Two equal rooms joined by two doors

The hard box 0 < x < 14, 0 < y < 8 has a thin hard wall at x = 7, open for 0 < y < 2 and 3 < y < 7. Bound the lowest levels of the continuum −∇².

Bounds, including those on the lowest level's shift, are rounded outwards (lower ones down, upper ones up). Gaps and the shift come from the printed numbers.

Without the wall, the first levels are 65π²/3136 = 0.2046 and 113π²/3136 = 0.355633. With the doors shut, the first is 113π²/3136 = 0.355633. At energy E, the mode sin qy with q = mπ/8 has κ = √(q² − E), and with unit value at the wall and zero at both ends, its slope drops there by D = 2κ coth 7κ.

Weinstein's method lowers the levels by relaxing ψ = 0 on the wall to the single condition ∫gψ dy = 0. Take g = 6 on (2, 2.25), 4 on (2.25, 2.75), 12 on (2.75, 3), 8 on (7, 7.25) and 1 on (7.25, 8), so that G = ∫g sin qy dy = [6 cos(2q) − 2 cos(9q/4) + 8 cos(11q/4) − 12 cos(3q) + 8 cos(7q) − 7 cos(29q/4) − cos(8q)]/q. At E = 0.273:

m | κ | D | G | G²/D ≤
1 | 0.344656i | −0.7718 | 6.2653 | −50.86
2 | 0.5863875 | 1.173413 | 4.160268 | 14.75
3 | 1.056 | 2.112 | 2.568 | 3.13
4 | 1.48135 | 2.9627 | −6.9344 | 16.24
5 | 1.8927 | 3.785 | −2.509 | 1.67
6 | 2.2975 | 4.595 | −2.988 | 1.95
7 | 2.699 | 5.398 | 5.187 | 4.99
8 | 3.098 | 6.196 | 2.190 | 0.78
9 | 3.4955 | 6.991 | 1.017 | 0.15
10 | 3.892 | 7.784 | −2.082 | 0.56

The later terms add at most 5.94, for a total of at most −0.7. A negative total means that the constraint removes the one level below E, so λ₁ ≥ 0.273. From above, let ψ solve −∇²ψ = Eψ in each room. Across the doors it is piecewise linear, with 0 at the ends and 1 at 1, 1 at 1.5, 4 at 3.5, 6 at 5 and 3 at 6.5. Its transform is F = [sin(q) + 2 sin(3q/2) − 2 sin(2q) − 8 sin(3q) + 20/3 sin(7q/2) + 10/3 sin(5q) + 4 sin(13q/2) − 6 sin(7q)]/q². At E = 0.281:

m | κ | D | F | F²D ≤
1 | 0.356072i | −0.9386 | 14.480 | −196.7
2 | 0.5795 | 1.160 | −7.069 | 58.0
3 | 1.052 | 2.104 | −2.814 | 16.7
4 | 1.4786 | 2.957 | 4.947 | 72.4
5 | 1.8906 | 3.781 | 0.896 | 3.1
6 | 2.296 | 4.592 | 1.056 | 5.2
7 | 2.6973 | 5.395 | −1.469 | 11.7
8 | 3.0965 | 6.193 | −0.473 | 1.4
9 | 3.4943 | 6.989 | −0.118 | 0.1
10 | 3.891 | 7.782 | 0.518 | 2.1

The later terms add at most 23.2, for a total of at most −2.8. This has the sign of ∫|∇ψ|² − Eψ², so λ₁ ≤ 0.281. With several functions of each kind the sums become matrices, whose negative eigenvalues count the levels. The first row below starts afresh, with a constant g on each piece of wall and a single hat function in each door, and later rows subdivide these, most finely near the wall's tips. Levels that the first row already fixes to within 0.05% are left out.

functions g, ψ | λ₁ | λ₃ | λ₄ | λ₅ | λ₁'s gap/shift | time
2, 2 | 0.269 to 0.295 | 0.652 to 0.697 | 0.794 to 0.819 | 0.8182 to 0.8269 | 33% | 0.1 s
7, 8 | 0.2736 to 0.2785 | 0.6634 to 0.6712 | 0.7966 to 0.8032 | 0.8182 to 0.8183 | 6.1% | 0.2 s
14, 17 | 0.2750 to 0.2763 | 0.6655 to 0.6674 | 0.7984 to 0.8000 | 0.8182 to 0.8183 | 1.6% | 0.3 s
31, 34 | 0.27553 to 0.27565 | 0.6662 to 0.6664 | 0.7990 to 0.7992 | 0.8182 to 0.8183 | 0.15% | 0.5 s

The shift of λ₁ from the shut room is 0.07998 to 0.08011, and the table divides by the first. This shift is also the splitting from the lowest odd state, since that ignores the doors.